The bottom of a frustrated band on an infinite decorated chain of four sites per cell

The operator cᵢ† puts a particle on site i. H is the sum of h over all shifts of the site numbers by multiples of 4. Enclose the lowest one-particle energy E₀ for
  (a) h = (c₁†c₂ − 2c₁†c₆ + c₂†c₃ − 2c₂†c₄ + c₃†c₆ − 2c₄†c₅ − 2c₄†c₇ + h.c.) − c₂†c₂ − c₃†c₃ − c₄†c₄
  (b) h = (−c₁†c₂ − c₁†c₆ − c₂†c₃ + 2c₂†c₄ − c₃†c₆ − c₄†c₅ + 2c₄†c₇ + h.c.) − c₁†c₁ + 2c₃†c₃ + 2c₄†c₄
  (c) h = (c₁†c₂ + c₁†c₆ + c₂†c₃ + c₂†c₄ + c₃†c₆ + c₄†c₅ + c₄†c₇ + h.c.) − c₁†c₁ − c₃†c₃
  (d) h = (c₁†c₂ + 2c₁†c₆ + c₂†c₃ + c₂†c₄ + c₃†c₆ + c₄†c₅ + c₄†c₇ + h.c.) + 2c₁†c₁ − c₂†c₂ + 2c₃†c₃ − c₄†c₄

Bounds, including intermediate ones, are rounded outwards (lower ones down, upper ones up). Percentages come from the rounded numbers as printed.

(a) For amplitudes that gain a phase z = exp(ik) per cell, H becomes
  [0, 1 − 2z, 0, −2z⁻¹]
  [1 − 2z⁻¹, −1, 1 + z⁻¹, −2]
  [0, 1 + z, −1, −2z⁻¹]
  [−2z, −2, −2z, −1]
Making every hopping negative can only lower E₀, as replacing ψ by |ψ| shows. The least ratio Hψ/ψ of any positive ψ is then a lower bound (Barta). With all hoppings negative and z = 1, (5, 7, 5, 6) goes to (−33, −44, −31, −40), so E₀ ≥ −20/3 ≥ −6.67.

With the true signs, and x = cos k in [−1, 1], the leading minors of H + 5.7 are
  5.7
  4x + 21.79 ≥ 17.79, least at x = −1
  7.4x + 91.013 ≥ 83.613, least at x = −1
  −59.2x² + 117.98x + 190.6811 ≥ 13.5011, least at x = −1
The last is never negative and the others are positive, so by Sylvester's criterion E₀ ≥ −5.7. But det(H + 5.6) = −57.6x² + 114.72x + 161.8416 is −10.4784 at x = −1, so a level lies below −5.6.

Hence −5.7 ≤ E₀ ≤ −5.6, a gap of 2.1% of the upper bound's depth below the spectrum's mean (at −3/4). Numerically (uncertified) E₀ ≈ −5.6450, so the lower bound has 55% of the slack.

(b) Now H(z) is
  [−1, −1 − z, 0, −z⁻¹]
  [−1 − z⁻¹, 0, −1 − z⁻¹, 2]
  [0, −1 − z, 2, 2z⁻¹]
  [−z, 2, 2z, 2]
With all hoppings negative and z = 1, (8, 9, 5, 6) goes to (−32, −38, −20, −24), so E₀ ≥ −38/9 ≥ −4.23.

With the true signs, the leading minors of H + 3.4 are
  2.4
  −2x + 6.16 ≥ 4.16, least at x = 1
  −15.6x + 28.464 ≥ 12.864, least at x = 1
  4.8x² − 63.84x + 66.4656 ≥ 7.4256, least at x = 1
So E₀ ≥ −3.4. But det(H + 3.3) = 5.6x² − 59.76x + 51.2331 is −2.9269 at x = 1, so a level lies below −3.3.

Hence −3.4 ≤ E₀ ≤ −3.3, a gap of 2.5% of the upper bound's depth below the spectrum's mean (at 3/4). Numerically E₀ ≈ −3.3299, so the lower bound has 70% of the slack.

(c) Now H(z) is
  [−1, 1 + z, 0, z⁻¹]
  [1 + z⁻¹, 0, 1 + z⁻¹, 1]
  [0, 1 + z, −1, z⁻¹]
  [z, 1, z, 0]
With all hoppings negative and z = 1, (6, 7, 6, 5) goes to (−25, −29, −25, −19), so E₀ ≥ −25/6 ≥ −4.17.

With the true signs, the leading minors of H + 3.5 are
  2.5
  −2x + 6.75 ≥ 4.75, least at x = 1
  −10x + 11.875 ≥ 1.875, least at x = 1
  20x² − 25x + 7.8125 ≥ 0, least at x = 0.625
So E₀ ≥ −3.5. The determinant reaches 0. The bounds meet, so E₀ = −7/2 = −3.5.

(d) Now H(z) is
  [2, 1 + 2z, 0, z⁻¹]
  [1 + 2z⁻¹, −1, 1 + z⁻¹, 1]
  [0, 1 + z, 2, z⁻¹]
  [z, 1, z, −1]
With all hoppings negative and z = 1, (3, 5, 2, 3) goes to (−12, −21, −9, −13), so E₀ ≥ −9/2 = −4.5.

With the true signs, the leading minors of H + 3.6 are
  5.6
  −4x + 9.56 ≥ 5.56, least at x = 1
  −33.6x + 42.336 ≥ 8.736, least at x = 1
  67.2x² − 64.96x + 16.9936 ≥ 1.2949, least at x ≈ 0.483
So E₀ ≥ −3.6. But det(H + 3.5) = 66x² − 60.5x + 3.0625 is −10.6875 at x = 0.5, so a level lies below −3.5.

Hence −3.6 ≤ E₀ ≤ −3.5, a gap of 2.5% of the upper bound's depth below the spectrum's mean (at 1/2). Numerically E₀ ≈ −3.5899, so the upper bound has 90% of the slack.